A moment hierarchy for spins 3/2 on a 10-site fragment of the body-centred cubic lattice

All 10 sites have spin s = 3/2. H = Σ J Sᵢ·Sⱼ over 16 bonds:
J = 1 on 1–2, 1–3, 2–4, 2–5, 2–6, 2–7, 3–5, 3–7, 4–8, 4–9, 5–9, 6–8, 6–9, 7–9, 8–10, 9–10
It has 1,048,576 states and 8 site symmetries. Enclose its ground-state energy E₀.

Bounds are rounded outwards (lower ones down, upper ones up). Gaps and percentages come from the printed bounds.

Luttinger–Tisza. As a matrix, J + diag(μ) ⪰ 0 for μ = 2 on {1,10}, 5 on {2,9} and 3 on {3…8}. Then H + ½Σ μSᵢ² is a sum of squares, and E₀ ≥ −½Σ μ s(s+1) = −½(2×2×3.75 + 2×5×3.75 + 6×3×3.75) ≥ −60.000. With s² instead, unentangled states have ⟨H⟩ ≥ −36.000.

Or split H into solvable pieces and their symmetry images, and add up the minima. S(A) sums the spins on the sites A:
  S₂·S(1,4,5,6,7) ≥ −(3/2)×(15/2 + 1) = −12.75; likewise S₉·S(4,5,6,7,10)
  S₃·S(1,5,7) ≥ −(3/2)×(9/2 + 1) = −8.25; likewise S₈·S(4,6,10)
So E₀ ≥ −2×12.75 − 2×8.25 = −42. Luttinger–Tisza's optimum would make S₂·S(1,4,5,6,7) ≈ −18.8, below its minimum.

From above, couple spins of sizes a and b to c (a ⊗ b → c), step by step. In a coupled state Sᵢ acts as gᵢS(A) (projection theorem), with g = 1 at first. Joining A to B adds the energy K times the product S(A)·S(B), where K = Σ J gᵢgⱼ over the bonds between them:
  Align S(1,5,7) to 9/2: g = 1/3.
  Align S(4,6) to 3: g = 1/2.
  Align S(8,9) to 3: g = 1/2.
  S(1,5,7) with S₃, 9/2 ⊗ 3/2 → 3: product (12 − 24.75 − 3.75)/2 = −8.25, K = 3×1×(1/3) = 1, energy −8.25; g scales by (24.75 − 8.25)/12 = 11/8 and −3/8.
  S(1,3,5,7) with S(4,6), 3 ⊗ 3 → 6: product (42 − 12 − 12)/2 = 9, K = 0, energy 0; g scales by 1/2 and 1/2.
  S(1,3…7) with S₂, 6 ⊗ 3/2 → 9/2: product (24.75 − 42 − 3.75)/2 = −10.5, K = 3×1×(11/48) + 2×1×(1/4) = 1.1875, energy −399/32; g scales by (42 − 10.5)/24.75 = 14/11 and −3/11.
  S(1…7) with S₁₀, 9/2 ⊗ 3/2 → 6: product (42 − 24.75 − 3.75)/2 = 6.75, K = 0, energy 0; g scales by (24.75 + 6.75)/42 = 3/4 and 1/4.
  S(1…7,10) with S(8,9), 6 ⊗ 3 → 3: product (12 − 42 − 12)/2 = −21, K = 4×1×(21/88)×(1/2) + 2×1×(7/32)×(1/2) + 2×1×(1/4)×(1/2) = 333/352, energy −6993/352.
So E₀ ≤ −8.25 − 399/32 − 6993/352 = −7143/176, with S = 3.

Matrix-product states of spin 3 keeping 10, 30 and 100 multiplets (1 s) certify E₀ ≤ −41.312, −41.3316 and −41.3318. From below, minimize ⟨H⟩ over moments that obey ⟨O†O⟩ ≥ 0 for O in a growing span of operators, and two commutator conditions that any ground state meets. Quadratics are Sᵢ·Sⱼ, Sᵢ×Sⱼ and the symmetric traceless tensors SᵢᵃSⱼᵇ (also with i = j). Gaps are relative to the best trial energy, −41.3318:
  the identity and the 10 spins, which is Luttinger–Tisza with the best μ (17 moments, <0.1 s): E₀ ≥ −60.000, gap 45%
  + quadratics on the 16 bonds (129 moments, <0.1 s): E₀ ≥ −42.298, gap 2.3%
  + quadratics on 35 pairs within distance 2 (267 moments, 0.2 s): E₀ ≥ −41.443, gap 0.27%
  + quadratics on all 45 pairs (290 moments, 0.3 s): E₀ ≥ −41.373, gap 0.10%
  + ⟨[H, Sᵢ·Sⱼ×Sₖ]⟩ = 0 (290 moments, 0.2 s): E₀ ≥ −41.369, gap 0.090%
  + ⟨[O†, [H, O]]⟩ ≥ 0 (290 moments, 0.8 s): E₀ ≥ −41.363, gap 0.075%
  + Sᵢ(Sⱼ·Sₖ) and Sᵢ·Sⱼ×Sₖ on connected sites (1383 moments, 3 s): E₀ ≥ −41.3334, gap 0.0039%
So −4.13334 ≤ E₀/10 ≤ −4.13318. Entanglement gains at least −36 + 41.3318 = 5.3318, and the enclosure's width, 0.0016, is 0.030% of that.

The quadratics gain 18.627 in reaching −41.373. That bound falls to −42.856 (8% of the gain lost) without Sᵢ·Sⱼ, falls to −51.018 (52% of the gain lost) without Sᵢ×Sⱼ and barely changes without the tensors.

Uncertified mean ⟨Sᵢ·Sⱼ⟩ in the last relaxation (trial state in brackets), for 27 of the 45 pairs:
  distance 1: −2.54 (−2.54) on 2 pairs like 1–2, −2.78 (−2.79) on 2 pairs like 1–3, −2.48 (−2.48) on 4 pairs like 2–4, −2.52 (−2.52) on 4 pairs like 2–5, −2.67 (−2.67) on 4 pairs like 3–5
  distance 2: 2.07 (2.07) on 4 pairs like 1–4, 2.22 (2.22) on 4 pairs like 1–5
  distance 3: −1.94 (−1.94) on 2 pairs like 1–8
  distance 4: 1.99 (1.99) on 1–10
The pieces' gap of 1.6% arises as the trial state's unrounded correlations give S₂·S(1,4,5,6,7) ≈ −12.54 against −12.75 and S₃·S(1,5,7) ≈ −8.12 against −8.25.

With ⟨H⟩ at most the trial energy, quadratics and commutators certify that in any ground state ⟨Sᵢ·Sⱼ⟩, averaged over the 4 pairs like 2–4, is in [−2.5, −2.46], below the unentangled limit −2.25. Likewise 11.9 ≤ S(S+1) ≤ 12.2, so the total spin is 3. As no loop is frustrated, Lieb–Mattis agrees.